Lowest energy at 2/3 flux quantum per cell in an oblique lattice with plane group p1

A spinless charge in the infinite plane has H = (−i∇ − A)² + V, with

V = 0.2 C₁ + 0.2 C₂ − 0.2 C₃
C₁ = cos x
C₂ = cos y
C₃ = sin(x + y)

The coordinates are the phases bᵢ·r of the cell's reciprocal basis, so ∇² = ∂x² + 0.5∂x∂y + 1.5∂y², with energies in units of ħ²b₁²/2m. Reciprocal vectors G = (h, j) have integer entries, and |G|² = h² + 0.5hj + 1.5j². Lengths are in units of 1/b₁. The field B = curl A is uniform, and B times the cell's area is 2π × 2/3. Bound the bottom E₀ of the spectrum.

Bounds are rounded outwards (lower ones down, upper ones up) unless marked ≈, and the factors exp(−X/2) and √(1 − exp(−X)) below are rounded up. Percentages come from the printed numbers.

The cell's area is 4π²/√1.4375, so B ≈ 0.1272134, and without V the Landau levels are (2n + 1)B. Term by term V ≥ −(0.2×1 + 0.2×1 + 0.2×1) = −0.6, and subdividing the cell proves V ≥ v = −0.52. Hence E₀ ≥ B + v ≥ −0.3928. By the diamagnetic inequality, E₀ is also at least its value with no field, which plane waves put above −0.0398. To mix the two, let K = (−i∇ − A)² ≥ B and write H = 0.5K + (0.5K + V). The bracket is at least the bottom of −0.5∇² + V, which plane waves put above −0.0783. So E₀ ≥ 0.5B − 0.0783 ≥ −0.0147, better than either.

Let P project on the lowest Landau level. It turns a wave exp(iG·r) into exp(−X/2) times a unitary, with X = |G|²/2B. These are the waves of V and V²:

wave | G² | sum of coefficients' sizes ≤ | X | exp(−X/2) ≤
C₁ | 1 | 1 | 3.93 | 0.141
C₂ | 1.5 | 1 | 5.90 | 0.053
C₃ | 3 | 1 | 11.8 | 0.003
C₄ = sin x | 1 | 1 | 3.93 | 0.141
C₅ = sin y | 1.5 | 1 | 5.90 | 0.053
C₆ = cos(x − y) | 2 | 1 | 7.86 | 0.020
C₇ = cos(x + y) | 3 | 1 | 11.8 | 0.003
C₈ = cos 2x | 4 | 1 | 15.7 | 0.001
C₉ = cos 2y | 6 | 1 | 23.6 | 0.001
C₁₀ = sin(2x + y) | 6.5 | 1 | 25.5 | 0.001
C₁₁ = sin(x + 2y) | 8 | 1 | 31.4 | 0.001
C₁₂ = cos(2x + 2y) | 12 | 1 | 47.2 | 0.001

So ‖PVP‖ ≤ 0.2×0.141 + 0.2×0.053 + 0.2×0.003 = 0.0394. Each wave leaks out of the level with amplitude √(1 − exp(−X)), so the squared coupling to higher levels is at most (0.2×0.991 + 0.2×0.999 + 0.2×1)² ≤ 0.3577. It's also at most ‖PV²P‖, and
V² = 0.06 − 0.04 C₄ − 0.04 C₅ + 0.04 C₆ + 0.04 C₇ + 0.02 C₈ + 0.02 C₉ − 0.04 C₁₀ − 0.04 C₁₁ − 0.02 C₁₂
makes that at most 0.06 + 0.04×0.141 + 0.04×0.053 + 0.04×0.02 + 0.04×0.003 + 0.02×0.001 + 0.02×0.001 + 0.04×0.001 + 0.04×0.001 + 0.02×0.001 ≤ 0.0689. The two blocks of H are at least B − 0.0394 ≥ 0.08781 and 3B + v ≥ −0.13836. The 2×2 matrix with that diagonal and squared coupling 0.0689 gives E₀ ≥ −0.3111, which is no improvement. From above, the level's Gaussian state damps each wave by exp(−X). Centred at (1, 1)π, where C₁ ≈ −1.00, C₂ ≈ −1.00 and C₃ ≈ 0, it gives E₀ ≤ 0.1228.

The unitaries for (1, 0) and (0, 1) commute up to exp(±2πi × 3/2), so they reduce to 2×2 clock and shift matrices, times phases exp(iθ₁) and exp(iθ₂). Now let P keep N levels. At each θ, Ritz's method gives an upper bound. Any E < (2N + 1)B + v is a lower one if no eigenvalue falls below it on subtracting [PV²P − (PVP)²]/[(2N + 1)B + v − E] (Schur). The best state's energy is stationary in θ, so a grid of half-spacing δ misses it by at most ½Σ|V(G)|(|h| + |j|)²δ² ≈ 0.600δ², an allowance that the lower bounds include.

N | (2N + 1)B + v | E₀ ≥ | E₀ ≤ | width/(B − E₀) | allowance for θ | time
1 | −0.14 | −0.3017 | 0.0973 | 548% | 0.0046 | 0.2 s
2 | 0.12 | −0.1449 | 0.0960 | 331% | 0.0046 | 0.2 s
4 | 0.62 | 0.0002 | 0.0829 | 114% | 0.00051 | 0.8 s
8 | 1.64 | 0.0470 | 0.0630 | 22% | 5.6×10⁻⁵ | 1.7 s
32 | 7.75 | 0.054356 | 0.054377 | 0.029% | 6.3×10⁻⁶ | 12 s

So 0.054356 ≤ E₀ ≤ 0.054377, and the lattice lowers the energy by between 0.072836 and 0.072858. At other fields:

flux quanta | B | E₀ | B − E₀
0 | 0 | [−0.0398, −0.0397] | [0.0397, 0.0398]
2/3 | 0.1272134 | [0.054356, 0.054377] | [0.072836, 0.072858]
1 | 0.19082 | [0.0815, 0.0818] | [0.1090, 0.1094]
2 | 0.38164 | [0.2291, 0.2293] | [0.1523, 0.1526]